Degenerate orbitals and ferromagnetism on a graph of eight sites and 14 bonds

N electrons have the one-particle Hamiltonian T for each spin, and a repulsion U > 0 on every site. Find the lowest eigenvalue E₀ and all ground states for
  (a) T = (c₁†c₂ + c₁†c₃ + 3c₂†c₃ + c₂†c₄ + c₂†c₅ + c₂†c₆ + c₂†c₈ + c₃†c₆ + c₃†c₈ + c₄†c₅ + c₄†c₆ + c₄†c₇ + c₆†c₇ + c₇†c₈ + h.c.) − c₁†c₁ + 2c₂†c₂ + c₃†c₃ − c₅†c₅; N = 2
  (b) T = (2c₁†c₂ + c₁†c₃ + 4c₂†c₃ + 2c₂†c₄ + c₂†c₅ + c₂†c₆ + c₂†c₈ + c₃†c₆ + c₃†c₈ + 2c₄†c₅ + c₄†c₆ + c₄†c₇ + c₆†c₇ + c₇†c₈ + h.c.) − c₁†c₁ + 5c₂†c₂ + c₃†c₃ + 3c₄†c₄ − c₅†c₅; N = 2
  (c) T = (2c₁†c₂ + 2c₁†c₃ + 6c₂†c₃ + c₂†c₄ + 2c₂†c₅ + c₂†c₆ + 2c₂†c₈ + c₃†c₆ + 2c₃†c₈ + 2c₄†c₅ + 2c₄†c₆ + 2c₄†c₇ + c₆†c₇ + 2c₇†c₈ + h.c.) + 3c₂†c₂ + 2c₃†c₃ + c₄†c₄ − 2c₆†c₆ − 2c₇†c₇ + c₈†c₈; N = 2
  (d) T = (−c₁†c₂ − c₁†c₃ + c₂†c₃ − c₂†c₄ + c₂†c₅ + c₂†c₆ + c₂†c₈ + c₃†c₆ − c₃†c₈ − c₄†c₅ − c₄†c₆ + c₄†c₇ − c₆†c₇ + c₇†c₈ + h.c.) − c₁†c₁ + 2c₂†c₂ + c₃†c₃ − c₅†c₅; N = 2

(a) With b = c₁ + c₂ + c₃, c₂ + c₄ + c₅, c₄ + c₆ + c₇, c₂ + c₃ + c₈, c₂ + c₃ + c₆, c₇ + c₈, Σ b†b has T's hoppings and the diagonal (1, 4, 3, 2, 1, 2, 2, 2). So T = Σ b†b − 2Σ c†c, and as the squares and the repulsion are nonnegative, E₀ ≥ −2N = −4. Equality requires that no site is doubly occupied, and that all electrons are in orbitals that every b annihilates. These are spanned by
  φ₁ = (0, −1, 1, 0, 1, 0, 0, 0)
  φ₂ = (1, 0, −1, 0, 0, 1, −1, 1)
Filling each with spin up reaches the bound. Sites 5 and 8 belong to one orbital each, so in a ground state each orbital has just one electron. Where two orbitals overlap, avoiding double occupancy then makes their spins symmetric (Mielke and Tasaki). Overlaps link φ₁ and φ₂ at site 3, so the ground states are one multiplet of spin 1, at E₀ = −4.

(b) With b = c₁ + 2c₂ + c₃, c₂ + 2c₄ + c₅, c₄ + c₆ + c₇, c₂ + c₃ + c₈, c₂ + c₃ + c₆, c₇ + c₈, Σ b†b has T's hoppings and the diagonal (1, 7, 3, 5, 1, 2, 2, 2). So T = Σ b†b − 2Σ c†c, and E₀ ≥ −2N = −4. The null orbitals are
  φ₁ = (1, −1, 1, 0, 1, 0, 0, 0)
  φ₂ = (1, 0, −1, 0, 0, 1, −1, 1)
Sites 5 and 8 belong to one orbital each. Some of the overlaps link φ₁ and φ₂ at site 1, so the ground states are one multiplet of spin 1, at E₀ = −4.

(c) With b = 2c₁ + c₂ + c₃, c₂ + c₄ + 2c₅, 2c₄ + c₆ + c₇, 2c₂ + 2c₃ + c₈, c₂ + c₃ + c₆, c₇ + 2c₈, Σ b†b has T's hoppings and the diagonal (4, 7, 6, 5, 4, 2, 2, 5). So T = Σ b†b − 4Σ c†c, and E₀ ≥ −4N = −8. The null orbitals are
  φ₁ = (0, −2, 2, 0, 1, 0, 0, 0)
  φ₂ = (1, −3, 1, 3, 0, 2, −8, 4)
Sites 5 and 8 belong to one orbital each. Some of the overlaps link φ₁ and φ₂ at site 2, so the ground states are one multiplet of spin 1, at E₀ = −8.

(d) With b = c₁ − c₂ − c₃, c₂ − c₄ + c₅, c₄ − c₆ + c₇, c₂ − c₃ + c₈, c₂ + c₃ + c₆, c₇ + c₈, Σ b†b has T's hoppings and the diagonal (1, 4, 3, 2, 1, 2, 2, 2). So T = Σ b†b − 2Σ c†c, and E₀ ≥ −2N = −4. The null orbitals are
  φ₁ = (−2, −1, −1, 2, 3, 2, 0, 0)
  φ₂ = (0, −1, 1, 2, 3, 0, −2, 2)
Sites 6 and 8 belong to one orbital each. Some of the overlaps link φ₁ and φ₂ at site 2, so the ground states are one multiplet of spin 1, at E₀ = −4.